A sum of squares for two coupled anharmonic coordinates

(a) A particle in two dimensions has H = −∇² + V with V = 2x⁴ + 9y⁴ − xy² (ħ²/2m = 1). E₀ is its lowest energy. Enclose E₀ between a sum of squares and a Gaussian.
(b) As in (a), with V = 2x⁴ + 9y⁴ − 2xy².

Bounds are rounded outwards (lower ones down, upper ones up). Gaps and percentages come from the rounded numbers as printed.

(a) For any real vector field W, H = ΣAᵢ†Aᵢ + U with Aᵢ = ∂ᵢ + Wᵢ and U = V + div W − |W|². So E₀ ≥ min U.

W = (3x/2, 3y/2) has div W = 3 and |W|² = 9x²/4 + 9y²/4, so
  U = 2x⁴ + 9y⁴ − xy² − 9x²/4 − 9y²/4 + 3
    = 2(x² − y²/8 − 9/16)² + (287/32)(y² − 97/574)² + (1/2)(xy − y)² + 4847/2296
and E₀ ≥ 4847/2296 > 2.11.

W = (x, 2y) has div W = 3 and |W|² = x² + 4y², so
  U = 2x⁴ + 9y⁴ − xy² − x² − 4y² + 3
    = 2(x² − 3/8)² + 9(y² − x/18 − 2/9)² + (17/36)(x − 4/17)² + 1223/544
and E₀ ≥ 1223/544 > 2.24.

W = (x − 1/8, 2y) has div W = 3 and |W|² = x² + 4y² − x/4 + 1/64, so
  U = 2x⁴ + 9y⁴ − xy² − x² − 4y² + x/4 + 191/64
    = 2(x² − 5/16)² + 9(y² − x/18 − 2/9)² + (2/9)(x + 1/16)² + 75/32
and E₀ ≥ 75/32 > 2.34.

Upper bound. Let ψ² be Gaussian with variances (α, β) and mean (x₀, 0), so that its kinetic energy is 1/(4α) + 1/(4β). Here ⟨V⟩ = 2x₀⁴ + 12x₀²α + 6α² + 27β² − x₀β. With α = 1/3, β = 1/6 and x₀ = 0, E₀ ≤ (3/4 + 3/2) + (2/3 + 3/4) = 11/3 < 3.67.

So 2.34 ≤ E₀ ≤ 3.67, a gap of 38% of the zero-point energy (3.54). Numerically (uncertified) E₀ ≈ 3.538. On the same scale the lower bounds 2.11, 2.24 and 2.34 miss it by 40%, 37% and 34%, and the upper by 3.7%.

(b) W = (3x/2, 3y/2) has div W = 3 and |W|² = 9x²/4 + 9y²/4, so
  U = 2x⁴ + 9y⁴ − 2xy² − 9x²/4 − 9y²/4 + 3
    = 2(x² − y²/4 − 9/16)² + (71/8)(y² − 61/284)² + (xy − y)² + 139/71
and E₀ ≥ 139/71 > 1.95.

W = (4x/3 − 1/6, 2y) has div W = 10/3 and |W|² = 16x²/9 + 4y² − 4x/9 + 1/36, so
  U = 2x⁴ + 9y⁴ − 2xy² − 16x²/9 − 4y² + 4x/9 + 119/36
    = 2(x² − 17/36)² + 9(y² − x/9 − 2/9)² + 1565/648
and E₀ ≥ 1565/648 > 2.41.

Upper bound. Here ⟨V⟩ = 2x₀⁴ + 12x₀²α + 6α² + 27β² − 2x₀β. With α = 1/3, β = 1/6 and x₀ = 1/15, E₀ ≤ (3/4 + 3/2) + (34652/50625 + 3/4 − 1/45) < 3.67.

So 2.41 ≤ E₀ ≤ 3.67, a gap of 36% of the zero-point energy (3.53). Numerically (uncertified) E₀ ≈ 3.528. On the same scale the lower bounds 1.95 and 2.41 miss it by 45% and 32%, and the upper by 4.0%.